Energy bounds for the spin-3/2 Heisenberg chain with bonds from the substitution A → AB, B → AAB

An infinite chain has spins Sₙ of length 3/2 (ħ = 1). A bond of type A adds −0.5 Sₙ·Sₙ₊₁ to H, and one of type B adds Sₙ·Sₙ₊₁. The letters are those of the infinite word that A → AB, B → AAB generates. Bound the ground-state energy per site, e.

Bounds are rounded outwards (lower ones down, upper ones up). Gaps come from the printed bounds.

The word begins ABAABABABAABABAABABAABAB. The letter counts transform by [[1, 2], [1, 1]], with leading eigenvalue 1 + √2, so A and B have frequencies 2 − √2 and −1 + √2. Counting longer words in the substituted ones gives theirs likewise. Share each term equally among the windows of three spins that hold it. H is the sum of the windows' operators, so e is at least the mean of their lowest levels.

bonds | frequency | operator | lowest level
AA | 3 − 2√2 | −0.25 S₁·S₂ − 0.25 S₂·S₃ | −1.125
AB | −1 + √2 | −0.25 S₁·S₂ + 0.5 S₂·S₃ | −2.2053
BA | −1 + √2 | 0.5 S₁·S₂ − 0.25 S₂·S₃ | −2.2053

So e ≥ −2.0200.

On four spins equal shares give −2.0216. Shares may depend on the word, if they still add up along the chain. These optimized and rounded ones do better:

bonds | frequency | operator | lowest level
AAB | 3 − 2√2 | −0.5 S₂·S₃ + 0.5 S₃·S₄ | −2.7156
ABA | −1 + √2 | 0 | 0
BAA | 3 − 2√2 | 0.5 S₁·S₂ − 0.5 S₂·S₃ | −2.7156
BAB | −4 + 3√2 | 0.5 S₁·S₂ − 0.5 S₂·S₃ + 0.5 S₃·S₄ | −4.4106

So e ≥ −2.0021.

From above, cut the chain into blocks in symmetrized ground states, so that cut bonds average to zero. For example, open blocks have ground energies −1.125 for A, −3.750 for B, −5.498 for AAB, −5.431 for ABA and −7.948 for BAB. Optimized cuts give e ≤ −1.552 for blocks of up to 2 spins, −1.720 for 4, −1.794 for 6 and −1.827 for 8. With up to six, the main blocks are ABABA (42% of the spins), BABAB (42%) and BABA (15%). After 8 substitutions A and B become blocks of 985 and 1393 spins that tile the chain with the frequencies of A and B. On them, matrix-product states of bond dimension 16 have energies of at most −1891.41 and −2676.11, so the mean energy over the mean length gives e ≤ −1.920.

In the optimized lower bounds below, each window may pass to the next any operator on their common spins, which can beat the shares printed above. A gap is the distance to −1.920, as a fraction of |e| ≈ 1.920.

spins | words | equal shares | gap | optimized | gap | time
3 | 3 | −2.0200 | 5.2% | −2.0200 | 5.2% | 0.3 s
4 | 4 | −2.0216 | 5.3% | −2.001 | 4.2% | 0.9 s
5 | 5 | −1.984 | 3.3% | −1.967 | 2.4% | 2 s

Hence −1.967 ≤ e ≤ −1.920. The lower bound comes from the optimized windows of five spins in this table, by a separate certificate that is not printed.